Certified bond orders and spin densities of 1,8-naphthoquinodimethane in the Hubbard model

The molecule is C₁₂H₁₀, with the SMILES [CH2]c1cccc2cccc([CH2])c12. Its 12 carbons, numbered in that order, have one π orbital each, and the 13 bonds are 1–2–…–11, 2–12, 6–12 and 10–12. The Hamiltonian is H = −t Σ hᵢⱼ + U Σ nᵢ↑nᵢ↓, where hᵢⱼ = Σσ (c†ᵢσ cⱼσ + h.c.) hops along a bond. Here t = 1 and U = 4, so energies are in units of t.

Consider the lowest state of this finite lattice model with 12 π electrons and total spin S = Sᶻ = 1, or the equal mixture if there are several. We bound its expectation values of 12 local operators X, such as h₄₅, Sᶻ₁, n₁↑n₁↓ and S₄·S₅. A bond's order is ⟨hᵢⱼ⟩/2.

Bounds are rounded outwards (lower ones down, upper ones up, after a tiny safety margin that can shift even round values). Ratios and percentages come from the printed numbers.

The Hückel levels are ±2.394, ±1.732, ±1.506, ±1 (twice) and 0 (twice), so 12 free electrons leave an open shell, with two in the two orbitals at 0. A Lanczos vector of spin 1 over 627,264 determinants shows that the lowest triplet has ⟨H⟩ ≤ −7.1760, against −5.9984 for the best determinant found, a correlation energy of 1.1776. So that triplet's ⟨X⟩ lies between the least and greatest values over all moments that obey its ceiling on ⟨H⟩, make ⟨A†B⟩ a positive semidefinite matrix, and have ⟨A†Z⟩ = 0 for Z = Σnᵢ − 12 and the total Sᶻ − 1 and S⁺. They are also invariant under particle–hole conjugation and the symmetry (1↔11, 2↔10, 3↔9, 4↔8, 5↔7). A and B run over 1, cᵢσ, nᵢ, nᵢ↑nᵢ↓, cᵢ↑cᵢ↓ and the spins Sᵢ and the families below, together with adjoints, spin-rotated images and i ↔ j.

level | added | moments | ⟨H⟩ ≥ | room under the ceiling | room/correlation energy | seconds for all X
1 | nᵢ↓cᵢ↑ on the 12 atoms | 400 | −8.1458 | 0.9698 | 82% | 6.2
2 | Sᶻᵢcⱼ↑ + S⁻ᵢcⱼ↓ on the 13 bonds | 832 | −7.6127 | 0.4367 | 37% | 25
3 | Sᶻᵢcₖ↑ + S⁻ᵢcₖ↓ on the 18 pairs i, k two bonds apart | 1925 | −7.4746 | 0.2986 | 25% | 200
4 | stationarity conditions, ⟨[H, A†B]⟩ = 0, true of any eigenstate, for A and B of the form cᵢ↑ or nᵢ↓cᵢ↑ | 2019 | −7.4726 | 0.2966 | 25% | 300

Each end of each interval on ⟨X⟩ has its own verified certificate.

X | free electrons | level 1 | level 2 | level 3 | level 4 | symmetry-averaged trial state
h₁₂ | 1.330 | [−0.06, 1.74] | [0.22, 1.55] | [0.346, 1.456] | [0.443, 1.351] | 0.974
h₂₃ | 1.047 | [0.02, 1.66] | [0.30, 1.47] | [0.396, 1.388] | [0.475, 1.299] | 0.888
h₂,₁₂ | 0.939 | [0.00, 1.36] | [0.27, 1.25] | [0.379, 1.196] | [0.457, 1.121] | 0.802
h₃₄ | 1.353 | [0.07, 1.75] | [0.41, 1.58] | [0.527, 1.505] | [0.586, 1.437] | 1.036
h₄₅ | 1.330 | [0.07, 1.75] | [0.40, 1.58] | [0.523, 1.507] | [0.589, 1.446] | 1.053
h₄₅ − h₂,₁₂ | 0.391 | [−0.95, 1.33] | [−0.59, 1.01] | [−0.451, 0.885] | [−0.343, 0.770] | 0.251
Sᶻ₁ | 0.256 | [−0.30, 0.51] | [−0.10, 0.50] | [−0.007, 0.485] | [0.011, 0.470] | 0.338
Sᶻ₂ | 0.000 | [−0.30, 0.39] | [−0.28, 0.26] | [−0.273, 0.193] | [−0.259, 0.154] | −0.123
n₁↑n₁↓ | 0.184 | [−0.01, 0.21] | [0.004, 0.143] | [0.009, 0.127] | [0.021, 0.112] | 0.057
n₆↑n₆↓ | 0.250 | [0.00, 0.38] | [0.03, 0.26] | [0.049, 0.231] | [0.052, 0.230] | 0.132
S₂·S₁₂ | −0.083 | [−0.71, 0.71] | [−0.47, 0.09] | [−0.380, 0.028] | [−0.374, 0.022] | −0.186
S₄·S₅ | −0.166 | [−0.72, 0.72] | [−0.60, 0.01] | [−0.549, −0.055] | [−0.541, −0.063] | −0.341

Level 2 proves that the interaction lowers ⟨n₁↑n₁↓⟩. No level proves that bond 4–5 has a higher order than 2–12, that the interaction lowers ⟨S₄·S₅⟩ or that the spin density on atom 2 is negative, as in the trial state. Subtracting level 4's intervals of h₄₅ and h₂,₁₂ would give [−0.532, 0.989], 1.37 times as wide as bounding the difference itself. Stationarity narrows the intervals by 2% for n₆↑n₆↓ up to 23% for n₁↑n₁↓.

A worse trial state raises the ceiling. At level 3 the interval for h₂,₁₂ then grows like this:

ceiling raised by | room | interval | width/√room
0 | 0.2986 | [0.379, 1.196] | 1.5
0.3 | 0.5986 | [0.174, 1.295] | 1.4
0.9 | 1.1986 | [−0.117, 1.385] | 1.4
4 | 4.2986 | [−1.005, 1.415] | 1.2

From the first row to the third, the width goes as the room to the power 0.44.